Free energy of the spin-½ transverse-field Ising antiferromagnet on the pyrochlore lattice at T = 3

The infinite pyrochlore lattice has sites A, B, C and D in each cell (x,y,z). The bonds are A–B, A–B(−1,0,0), A–C, A–C(0,−1,0), A–D, A–D(0,0,−1), B–C, B–C(1,−1,0), B–D, B–D(1,0,−1), C–D, C–D(0,1,−1) and their translates, where a bare letter means cell 0. Each site has Pauli matrices X, Y, Z, and H is the sum of XᵢXⱼ over bonds and −4 Zᵢ over sites. Bound f = −T ln tr e^(−H/T) per site.

Bounds are rounded outwards (lower ones down, upper ones up). Gaps and their scale Δ come from the printed numbers, and Δ is rounded up.

Cover the lattice with copies of a tile of N sites. The product of their Gibbs states gives Nf ≤ −T ln tr e^(−H_tile/T) + ⟨cut bonds⟩ (Gibbs–Bogoliubov). For a lower bound, put bonds related by H's symmetries in one class, and divide each coupling in the tile by the share of its class that the tiles keep. H is then the mean of that tiling's symmetric images, and as f is concave in H, Nf is at least the scaled tile's free energy.

The tile 1 = A, 2 = B, 3 = C, 4 = D has these levels.
even number of ↓: the characteristic polynomial has the factor E³ − 4E² − 268E + 1024, and the levels are −16.298, −2 (×2), 0 (×3), 3.811, 16.488
odd number of ↓: −1 − √65 (×3), 3 − √73, −1 + √65 (×3), 3 + √73
With them unrounded, the trace is e^(5.433) + 3e^(3.02) + e^(1.85) + 2e^(2/3) + 3 + … ≈ 304.14, and the cut bonds average zero, so f ≤ −4.2881. Scaling 1–2, 1–3, 2–3, 1–4, 2–4, 3–4 by 2 makes the trace e^(5.6631) + 3e^(3.415) + 3e^(4/3) + 3 + 3e^(−2.08) + … ≈ 394.2, so f ≥ −4.4827.

These are the bounds from the most compact tiles found, with times that leave out that search.
N | bonds kept | f ≥ | f ≤ | time
4 | 6 of 12 | −4.4827 | −4.2881 | 0.02 s
8 | 13 of 24 | −4.4814 | −4.2976 | 0.04 s

Now order the sites by z, then y, then x, then letter. Give each a shield, a few earlier sites, and let h be its bonds to earlier sites plus its field. By strong subadditivity, f is at least the mean over sites of ⟨h⟩ − T[S(site and shield) − S(shield)]. Each term alone is at least −T ln λmax(R), where R is e^(−h/T) traced over the site.
A has the earlier neighbours B(−1,0,0), C(0,−1,0), D(0,0,−1), and R has eigenvalues 4.206 (×6), 5.483 (×2). Its shield then grows by D(0,1,−1).
B has the earlier neighbours A, C(1,−1,0), D(1,0,−1), and R has eigenvalues 4.206 (×6), 5.483 (×2). Its shield then grows by D(0,1,−1).
C has the earlier neighbours B, A, D(0,1,−1), and R has eigenvalues 4.206 (×6), 5.483 (×2). Its shield then grows by D(0,2,−1).
D has the earlier neighbours C, B, A, and R has eigenvalues 4.206 (×6), 5.483 (×2). Its shield then grows by D(−1,0,0).
So −(3/4) ln(5.483 × 5.483 × 5.483 × 5.483) gives f ≥ −5.11. The Markov entropy decomposition instead minimizes that mean over density matrices that agree wherever their images under H's symmetries overlap, with shields grown to k sites. Its gap to the best tiling's f ≤ −4.2976 is given relative to Δ = 2.31, the most that the best lower bound lets f lie below −T ln 2.
k | unknown averages | f ≥ | gap/Δ | time
3 | 41 | −4.3894 | 4.0% | 0.4 s
4 | 559 | −4.3802 | 3.6% | 5 s

These are some uncertified averages in the density matrices that attain those bounds, with a dash where none of them holds the sites.
average | k = 3 | k = 4
⟨XX⟩ on A, B | −0.111 | −0.107
⟨Z⟩ on A | 0.827 | 0.831
⟨XX⟩ on A, D(0,1,−1) | 0.177 | 0.035
⟨XX⟩ on B(−1,0,0), D(0,1,−1) | – | −0.056
⟨XX⟩ on C(0,−1,0), D(0,1,−1) | – | −0.037
⟨XX⟩ on D(0,0,−1), D(0,1,−1) | – | 0.004
⟨XX⟩ on B, D(0,2,−1) | – | 0.097
⟨XX⟩ on A, D(0,2,−1) | – | 0.097

For comparison, the high-temperature series −T ln 2 − (19/2)T⁻¹ + 2T⁻² + (433/12)T⁻³ is no bound. It is set beside the bounds on f here.
T | k = 3 ≥ | tiles ≤ | series
12 | −9.093 | −9.029 | −9.075
6 | −5.582 | −5.491 | −5.520
3 | −4.390 | −4.297 | −3.687
3/2 | −4.178 | −4.092 | 4.207
3/4 | −4.190 | −4.082 | 75.900